Handy–Bessis bounds for the double well x¹⁰ + 0.25x⁶ + 0.5x⁴ − 0.5x²

A particle on the whole line has H = p² + V, with V = x¹⁰ + 0.25x⁶ + 0.5x⁴ − 0.5x² and ħ = 2m = 1. V has local minima of −0.0978 at x ≈ ±0.585; a local maximum of 0 at x = 0. Bound the lowest level, E₀.

Bounds, including derived ones, are rounded outwards (lower ones down, upper ones up). Widths come from the printed numbers.

The lowest state has no node, so μₜ = ∫xᵗψ dx are the moments of a positive measure. For a test function h, (H − E)h = R with
  R = −h″ + (x¹⁰ + 0.25x⁶ + 0.5x⁴ − 0.5x² − E)h.
At E = E₀, ∫Rψ dx = 0. Taking h = xᵗ for even t gives
  μₜ₊₁₀ + 0.25μₜ₊₆ + 0.5μₜ₊₄ − 0.5μₜ₊₂ − Eμₜ − t(t − 1)μₜ₋₂ = 0
With μ₀ = 1, in terms of E, μ₂, μ₄, μ₆ and μ₈,
  μ₁₀ = E + 0.5μ₂ − 0.5μ₄ − 0.25μ₆
  μ₁₂ = 2 + Eμ₂ + 0.5μ₄ − 0.5μ₆ − 0.25μ₈
  μ₁₄ = (−4E + 190μ₂ + 2μ₄ + 16Eμ₄ + 9μ₆ − 8μ₈)/16
  μ₁₆ = (−8 − 8E − 4μ₂ − 4Eμ₂ + 482μ₄ + 4μ₆ + 16Eμ₆ + 9μ₈)/16
  μ₁₈ = (−64 + 36E − 174μ₂ − 32Eμ₂ − 34μ₄ − 16Eμ₄ + 3583μ₆ + 16μ₈ + 64Eμ₈)/64

Their Hankel matrix must be positive. For instance,
  μ₆μ₁₀ − μ₈² = Eμ₆ + 0.5μ₂μ₆ − 0.5μ₄μ₆ − 0.25μ₆² − μ₈² ≥ 0
  μ₈μ₁₂ − μ₁₀² = (−16E² − 16Eμ₂ + 16Eμ₄ + 8Eμ₆ + 32μ₈ − 4μ₂² + 8μ₂μ₄ + 4μ₂μ₆ + 16Eμ₂μ₈ − 4μ₄² − 4μ₄μ₆ + 8μ₄μ₈ − μ₆² − 8μ₆μ₈ − 4μ₈²)/16 ≥ 0
Where that fails, some h has R > 0, which the integral above forbids at E₀. At E = 0.6,
  h = x⁴ − 8x² + 17
  h″ = 12x² − 16
  R = x¹⁴ − 8x¹² + 17.25x¹⁰ − 1.5x⁸ − 0.25x⁶ + 11.9x⁴ − 15.7x² + 5.8
R is positive, with minimum 1.2 at x ≈ ±0.718. As h > 0 too, the local energy E + R/h exceeds E, and E₀ > 0.6 (Barta).
At E = 1.2,
  h = x⁶ − 15.5x² + 25.7
  h″ = 30x⁴ − 31
  R = x¹⁶ − 15.25x¹² + 26.2x¹⁰ − 4.375x⁸ − 2.525x⁶ − 9.4x⁴ + 5.75x² + 0.16
R is positive, with minimum 0.16 at x = 0. Also h > 0, so E₀ > 1.2.
At E = 1.9,
  h = x⁶ − 10x⁴ + 40x² − 44
  h″ = 30x⁴ − 120x² + 80
  R = x¹⁶ − 10x¹⁴ + 40.25x¹² − 46x¹⁰ + 4.5x⁸ + 12.1x⁶ − 53x⁴ + 66x² + 3.6
R is positive, with minimum 3.6 at x = 0. Here h changes sign at x ≈ ±1.30. Kept only where h < 0, so that hR < 0, the test function is a trial state of energy below E, so E₀ < 1.9.
At E = 1.4,
  h = x⁸ − 6x⁶ + 55x² − 81
  h″ = 56x⁶ − 180x⁴ + 110
  R = x¹⁸ − 6x¹⁶ + 0.25x¹⁴ + 54x¹² − 84.5x¹⁰ + 15.35x⁸ − 40.35x⁶ + 112x⁴ − 36.5x² + 3.4
R is positive, with minimum 0.23 at x ≈ ±0.425. Here h changes sign at x ≈ ±1.50, so E₀ < 1.4.
The table has the best bounds found as more moments are used, each with an exactly checked h. Diagonalization guides the search for E. The interval's width is relative to the first excitation energy, E₁ − E₀ ≈ 3.88.

moments up to | largest parity block | E₀ | width | seconds
x¹⁰ | 3 | ≥ −0.2 | — | 0.02
x¹² | 4 | ≥ −0.2 | — | 0.02
x¹⁴ | 4 | ≥ 0.82 | — | 0.02
x¹⁶ | 5 | [1.21, 1.69] | 0.12 | 0.02
x²⁰ | 6 | [1.21, 1.308] | 0.025 | 0.03
x²⁴ | 7 | [1.2835, 1.308] | 0.0063 | 0.04
x²⁸ | 8 | [1.2835, 1.2884] | 0.0013 | 0.05
x³² | 9 | [1.28750, 1.2883] | 2.1×10⁻⁴ | 0.06
x⁴⁰ | 11 | [1.2876346, 1.287660] | 6.5×10⁻⁶ | 0.09

Any positive factor may multiply both the measure and the test function, which changes the recursion. With moments up to x¹⁶, and factors scaled to the diagonalized state's size:

factor | E₀ | width
exp(−0.4x²) | [1.11, 1.76] | 0.17
exp(−x²) | [0.87, 1.44] | 0.15
exp(−3x²) | [1.05, 2.2] | 0.30
exp(−0.3x⁴) | [0.93, 1.42] | 0.13
exp(−x⁴) | [−2.3, 1.53] | 0.99
exp(−2x⁴) | ≤ 2.1 | —

None of these factors narrows the interval.

Let E* be the lowest level for odd states. With test functions x h,
  R = −h″ − 2x⁻¹h′ + (x¹⁰ + 0.25x⁶ + 0.5x⁴ − 0.5x² − E)h
  μₜ₊₁₀ + 0.25μₜ₊₆ + 0.5μₜ₊₄ − 0.5μₜ₊₂ − Eμₜ − t(t + 1)μₜ₋₂ = 0
  μ₁₀ = E + 0.5μ₂ − 0.5μ₄ − 0.25μ₆
  μ₁₂ = 6 + Eμ₂ + 0.5μ₄ − 0.5μ₆ − 0.25μ₈
  μ₁₄ = (−4E + 318μ₂ + 2μ₄ + 16Eμ₄ + 9μ₆ − 8μ₈)/16
At E = 4.9,
  h = x¹⁰ − 20x⁸ + 60x⁶ + 1000x⁴ − 4800x² + 5800
  h′ = 10x⁹ − 160x⁷ + 360x⁵ + 4000x³ − 9600x
  h″ = 90x⁸ − 1120x⁶ + 1800x⁴ + 12000x² − 9600
  R = x²⁰ − 20x¹⁸ + 60.25x¹⁶ + 995.5x¹⁴ − 4795.5x¹² + 6085.1x¹⁰ − 742x⁸ − 304x⁶ − 2120x⁴ + 620x² + 380
R is positive, with minimum 13 at x ≈ ±0.889. Also h > 0, so E* > 4.9.
At E = 5.34,
  h = x⁸ − 4x⁶ − 10x⁴ + 66x² − 79
  h′ = 8x⁷ − 24x⁵ − 40x³ + 132x
  h″ = 56x⁶ − 120x⁴ − 120x² + 132
  R = x¹⁸ − 4x¹⁶ − 9.75x¹⁴ + 65.5x¹² − 84x¹⁰ + 8.16x⁸ − 32.39x⁶ + 148.9x⁴ − 112.94x² + 25.86
R is positive, with minimum 0.45 at x ≈ ±1.27. Here h changes sign at x ≈ ±1.58, so E* < 5.34.
Moments up to x⁴⁰ put E* in [5.170799, 5.170862], and E* − E₀ in [3.8831390, 3.8832274].